Glauber dynamics of a lattice gas on the breathing kagome lattice

Every site of the breathing kagome lattice (each site has 2 up-triangle bonds and 2 down-triangle bonds) has a particle (●) or none (○). A configuration's weight has a factor 2 per up-triangle bond with both ends occupied, 0 per down-triangle bond with both ends occupied and 1/5 per particle. At rate 1 each site is redrawn given the rest. Bound the generator's least nonzero decay rate Δ, for all large periodic systems whose sides are multiples of 6 cells.

All bounds and ranges are rounded outwards (lower limits down, upper ones up). The percentage width comes from the printed bounds.

Dobrushin's bound. A one-site difference between two coupled copies heals at rate 1. It spreads to a neighbour no faster than its influence, the total variation by which it changes that neighbour's law. So Δ ≥ 1 − Σ influence. Throughout, outside neighbours are treated as independent, even if shared or adjacent, which only adds cases. A site's law, as one neighbour (the partner) changes, with one row for each value of its odds:
other neighbours | odds ●:○ without the partner | P(●) if the partner is ●, ○ | influence
up-triangle bond:
up-triangle ●, down-triangle ●● | 0:1 | 0, 0 | 0
up-triangle ●, down-triangle ○○ | 2:5 | 4/9, 2/7 | 10/63
up-triangle ○, down-triangle ○○ | 1:5 | 2/7, 1/6 | 5/42
down-triangle bond:
up-triangle ●●, down-triangle ● | 0:1 | 0, 0 | 0
up-triangle ●●, down-triangle ○ | 4:5 | 0, 4/9 | 4/9
up-triangle ●○, down-triangle ○ | 2:5 | 0, 2/7 | 2/7
up-triangle ○○, down-triangle ○ | 1:5 | 0, 1/6 | 1/6
Here 1 − (2·10/63 + 2·4/9) is −13/63, so it fails.

Pairs. Minus the generator is a sum H of projectors hₓ = 1 − (conditional average over site x), which commute unless adjacent, so H² ≥ H + Σ{h,h′} over bonds. Also {h,h′} ≥ −c(h + h′), with c the two sites' maximal correlation given the rest. The largest distinct values:
bond | their odds without each other | joint weights | c²
up-triangle | 2:5, 2:5 | [[8,10], [10,25]] | 100²/(18·35·18·35) = 100/3969
down-triangle | 4:5, 4:5 | [[0,4], [4,5]] | 16²/(4·9·4·9) = 16/81
So the largest c on each bond equals the largest influence, and this gains nothing on Dobrushin.

The coefficient of h may depend on the other sites, which h leaves alone. An exact check shows {h,h′} + ah + a′h′ ≥ 0 with these a, listed by the site's odds without its partner, for partner ●, ○ (a dash where h vanishes):
down-triangle bond: 4:5 → –, 0.45; 2:5 → –, 0.29; 1:5 → –, 0.17
up-triangle bond: 2:5 → −0.03, 0.33; 1:5 → −0.08, 0.25
Over its bonds, a site's a add up to 2·0.45 − 2·0.03 = 0.84 amid up-triangle ●●, down-triangle ○○; 2·0.29 + 0.33 − 0.08 = 0.83 amid up-triangle ●○, down-triangle ○○; 2·0.17 + 2·0.25 = 0.84 amid up-triangle ○○, down-triangle ○○. The largest possible sum is 0.84, so Δ ≥ 0.16.

Clusters. A semidefinite program shares the products in H² among the bonds and the connected sets of k sites, so that each set's Σb{h,h′} + Σah is ≥ 0 for every boundary. Then Δ ≥ 1 − Σa, summed over the sets that contain a site.
k | shapes | boundary cases | Δ ≥ (each a constant) | Δ ≥ (each a depends on the neighbours) | unknowns in the latter | seconds
2 | 2 | 14 | fails (≈ −0.21) | 0.184 | 7 | 0.01
3 | 3 | 62 | 0.293 | 0.486 | 29 | 0.04
4 | 4 | 194 | 0.351 | 0.531 | 59 | 0.2
5 | 6 | 686 | 0.446 | 0.565 | 127 | 2
Without the positive products of non-neighbours, k = 5 gives 0.490.

Upper bound. Δ ≤ ⟨H²⟩/⟨H⟩ for any test function. Take Σεₓuₓ, with u = 1, 0 on ●, ○ and ε having phases in multiples of π/3 whose differences have mean cosine 1 on up-triangle bonds and −1/2 on down-triangle bonds (averaging over the pattern's symmetric images gives every such bond that mean). With dₓ = hₓuₓ, the ratio is 1 + 2Σ_bonds Re(ε*ε′)⟨dd′⟩/Σ_sites |ε|²⟨d²⟩. Each average lies between its extremes over all boundary conditions of a surrounding patch:
patch | ⟨d²⟩ | ⟨dd′⟩ up-triangle | ⟨dd′⟩ down-triangle | Δ ≤
7 sites (0.01 s) | 0.062 to 0.124 | −0.0127 to −0.0033 | 0.0126 to 0.0258 | 0.846
10 sites (0.02 s) | 0.072 to 0.121 | −0.0121 to −0.0041 | 0.0131 to 0.0252 | 0.824
14 sites (0.03 s) | 0.103 to 0.121 | −0.0121 to −0.0066 | 0.0167 to 0.024 | 0.753
20 sites (0.8 s) | 0.107 to 0.119 | −0.0118 to −0.0097 | 0.0202 to 0.0234 | 0.668
Per cell, the last is 1 + (−6·0.0097 − 3·0.0202)/(3·0.119). So 0.565 ≤ Δ ≤ 0.668, a width of 15% of the upper bound.